Two-photon Rabi model with a Stark term: lowest level of a sector

A doublet (σz = ±1, σ₊ = σ₋† = |↑⟩⟨↓|) couples to an untruncated oscillator a. In units of a's quantum,
H = a†a + 0.5σz + 0.5σz a†a + 0.25(a² + a†²)(σ₊ + σ₋).
Enclose the lowest energy E among the states that H connects to |0,↓⟩ (no quanta).

Bounds are rounded outwards (lower ones down, upper ones up). Gaps, misses and percentage errors come from the printed numbers.

a²σ₊ annihilates |0,↓⟩, and a†²σ₊ and a†²σ₋ alternately generate |0,↓⟩, |2,↑⟩, |4,↓⟩, |6,↑⟩, |8,↓⟩, …. In this chain d(n) = ⟨n|H|n⟩ and β(n) = ⟨n−1|H|n⟩², counting sites from 0.
|4j,↓⟩: d(2j) = 4j − 0.5 − 0.5(4j) = 2j − 0.5, β(2j) = 0.0625(4j)(4j−1).
|4j+2,↑⟩: d(2j+1) = (4j+2) + 0.5 + 0.5(4j+2) = 6j + 3.5, β(2j+1) = 0.0625(4j+2)(4j+1).
Thus d = −0.5, 3.5, 1.5, 9.5, 3.5, 15.5, 5.5, 21.5, … and β = 0, 0.125, 0.75, 1.875, 3.5, 5.625, 8.25, 11.375, ….

For any weight q > 0, a link can lower the energy by at most qψ(n)² + (β/q)ψ(n−1)², by a completed square. So H ≥ diag R, with R(n) = d(n) − q(n) − β(n+1)/q(n+1) and q(0) = 0. The weights q(2j) = 0.25(4j) and q(2j+1) = 1.25(4j+2) give
R(2j) = 2j − 0.5 − 0.25(4j) − 0.05(4j+1) = 0.8j − 0.55,
R(2j+1) = 6j + 3.5 − 1.25(4j+2) − 0.25(4j+3) = 0.25.
So R = −0.55, 0.25, 0.25, 0.25, 1.05, … and E ≥ R(0) = −0.55.

Now keep sites 0 to 3 exact. For the tail, q(2j) = 0.25(4j) and q(2j+1) = 4j+2 give
R(2j) = 2j − 0.5 − 0.25(4j) − 0.0625(4j+1) = 0.75j − 0.5625,
R(2j+1) = 6j + 3.5 − (4j+2) − 0.25(4j+3) = j + 0.75.
Beyond site 3, R(n) ≥ R(4) = 0.9375 ≥ x = −0.5347, so there the pivots of H − x, eliminated inwards by p(n) = d(n) − x − β(n+1)/p(n+1), are at least q(n). From q(4) = 2, rounding down:
p(3): 10.0347 − 3.5/2 → 8.2847
p(2): 2.0347 − 1.875/8.2847 → 1.8083
p(1): 4.0347 − 0.75/1.8083 → 3.6199
p(0): 0.0347 − 0.125/3.6199 → 0.0001
All are positive, so E ≥ −0.5347. The state ψ = (100, −10, 5, −1) has Σψ² = 10126 and Σdψ² = −5000 + 350 + 37.5 + 9.5 = −4603, and the links subtract 2(1000√0.125 + 50√0.75 + 5√1.875) ≥ 807.4, so ⟨H⟩ ≤ (−4603 − 807.4)/10126 ≤ −0.5343.

The coupling lowers the level by S = d(0) − E ≈ 0.0345. Each row is a separate certificate, whose pivots keep more digits than the worked ones.
last site kept | lower (pivots) | upper (chain cut there) | gap/S | time
1 | −0.5381 | −0.5310 | 0.21 | 3 ms
2 | −0.53473 | −0.53410 | 0.018 | 4 ms
3 | −0.534533 | −0.534449 | 0.0024 | 3 ms
4 | −0.5344930 | −0.5344861 | 2.0e-4 | 4 ms
5 | −0.53449105 | −0.53449012 | 2.7e-5 | 3 ms
6 | −0.534490602 | −0.534490530 | 2.1e-6 | 4 ms

The bound −0.55 misses by 45% of S, of which 60% is ⟨R⟩ − R(0) and 40% the dropped squares. Uncertified, ⟨a†a⟩ ≈ 0.0277 and ⟨σz⟩ ≈ −0.981.

Second-order perturbation theory about site 0 gives −0.5 − 0.125/4 ≈ −0.53125, which is too high by 9.4% of S. Fourth order adds (0.125/4²)(0.125/4 − 0.75/2) ≈ −0.00269, and the sum, −0.53394, is too high by 1.6% of S. Without the odd links (rotating-wave approximation) the lowest level is the unpaired |0,↓⟩, at −0.5, which is too high by 100% of S.

With the couplings scaled by λ, new round weights, and the miss and S taken from each row's upper bound:
λ | bound from the least R | E | its miss/S
0.25 | −0.50313 | [−0.50197, −0.50196] | 60%
0.5 | −0.51250 | [−0.50799, −0.50798] | 57%
1.5 | −0.6875 | [−0.5940, −0.5939] | 100%